Consistent marginals for the spin-½ Heisenberg three-leg ladder

Each cell n ∈ ℤ has spins aₙ, bₙ and cₙ of length ½ (ħ = 1), and

H = Σₙ [aₙ·aₙ₊₁ + bₙ·bₙ₊₁ + cₙ·cₙ₊₁ + 1.5 (aₙ·bₙ + bₙ·cₙ)].

Bound the ground-state energy per cell, e, by requiring a cluster's density matrix to look translation invariant.

Gaps and percentages come from the printed, rounded numbers, unless stated otherwise.

On the consecutive sites b₁, c₁, a₂, b₂, c₂, a₃, b₃ (written b₁…b₃), sharing each term equally among its copies gives

K = a₂·a₃ + (1/2) (b₁·b₂ + b₂·b₃) + c₁·c₂ + (3/4) (a₂·b₂ + a₃·b₃ + b₁·c₁ + b₂·c₂),

whose translates add up to H. The sectors of K begin at −2.6174 for total spin ½ (14 multiplets), −1.741 for 3/2 (14), −0.363 for 5/2 (6) and 1.5 for 7/2 (1). So e ≥ −2.618 (bounds are verified and rounded outwards). Averaged over translations, the true state has the same reduced density matrix (marginal) on b₁…b₂ and b₂…b₃, and minimizing ⟨K⟩ under that condition raises the bound to −2.504. To see what matters, each row below requires one more operator to have the same mean on all its copies in the cluster. Each was picked for its gain and simplicity, from up to 13 tried at that step.

operator | copies' means in the previous optimal density matrix | e ≥ | part of the full gain so far | lost if only this row is dropped (from unrounded values)
aₙ·bₙ | −0.35, −0.46 | −2.599 | 17% | 17%
bₙ·aₙ₊₁ | 0.154, 0.224 | −2.562 | 49% | 47%
cₙ·bₙ₊₁ | 0.221, 0.144 | −2.523 | 83% | 47%
bₙ·cₙ | −0.44, −0.34 | −2.504 | 100% | 17%

The multipliers of these conditions add terms that cancel between translates. Rounded, they give the certificate

K′ = a₂·a₃ + 0.5 b₁·b₂ + 0.5 b₂·b₃ + c₁·c₂ + a₂·b₂ + 0.5 a₃·b₃ + 0.5 b₁·c₁ + b₂·c₂ − 1.25 b₁·a₂ + 1.25 b₂·a₃ + 1.25 c₁·b₂ − 1.25 c₂·b₃.

The sectors of K′ begin at −2.509 for total spin ½, −2.441 for 3/2, −1.781 for 5/2 and 1.5 for 7/2. So e ≥ −2.509. The last row's −2.504 uses the multipliers before rounding, in a separate certificate.

Matrix-product states of bond dimension χ give e ≤ −1.934 (χ = 2), −2.105 (χ = 4), −2.181 (χ = 8), −2.195 (χ = 16) and −2.198 (χ = 32). The best product state found has −1.500, so the correlation energy is about 0.698. The table's three lower bounds impose no condition, equal means for the terms of H, and equal marginals. The gap from the third to −2.198 is given relative to the correlation energy.

best cluster tried of each length | states | no condition | terms of H | marginals | gap | time
a₁…c₂ | 64 | −2.762 | −2.762 | −2.762 | 81% | 0.07 s
b₁…b₃ | 128 | −2.618 | −2.574 | −2.504 | 44% | 0.04 s
c₁…a₄ | 256 | −2.463 | −2.428 | −2.355 | 22% | 0.07 s
a₁…c₃ | 512 | −2.375 | −2.315 | −2.290 | 13% | 0.2 s
a₁…a₄ | 1024 | −2.397 | −2.314 | −2.275 | 11% | 0.4 s
a₁…b₄ | 2048 | −2.372 | −2.287 | −2.270 | 10% | 2 s
a₁…c₄ | 4096 | −2.363 | −2.274 | −2.270 | 10% | 11 s

Hence −2.270 ≤ e ≤ −2.198. The lower bound comes from the marginals on a₁…b₄, by a separate certificate that is not printed. On a₁…c₄, operators outside H close 5% of the gap left at −2.274.

uncertified mean | optimum on 7 spins | on 12 | trial state
aₙ·aₙ₊₁ | −0.545 | −0.371 | −0.337
bₙ·bₙ₊₁ | −0.355 | −0.277 | −0.253
cₙ·cₙ₊₁ | −0.545 | −0.371 | −0.337
aₙ·bₙ | −0.353 | −0.417 | −0.424
bₙ·cₙ | −0.353 | −0.417 | −0.424
bₙ·aₙ₊₁ | 0.211 | 0.209 | 0.196
cₙ·bₙ₊₁ | 0.211 | 0.209 | 0.196

The optimum has entropy 1.14 bits on b₁…b₃ but 2.45 on b₁…b₂, a drop that no translation-invariant state can have. On a₁…c₄ the drop is 1.7 bits.

With coefficient g on O = aₙ·bₙ + bₙ·cₙ, equal marginals within a₁…a₄ and freshly optimized trial states with χ ≤ 16 give:

g | e ≥ | e ≤ | product state | gap | ⟨O⟩ at the optimum | in the trial state
0.375 | −1.561 | −1.414 | −0.937 | 31% | −0.328 | −0.443
0.75 | −1.733 | −1.621 | −1.125 | 23% | −0.572 | −0.647
1.5 | −2.275 | −2.195 | −1.500 | 12% | −0.829 | −0.850
2.25 | −2.936 | −2.865 | −1.875 | 7.2% | −0.917 | −0.925
3 | −3.639 | −3.572 | −2.250 | 5.1% | −0.953 | −0.956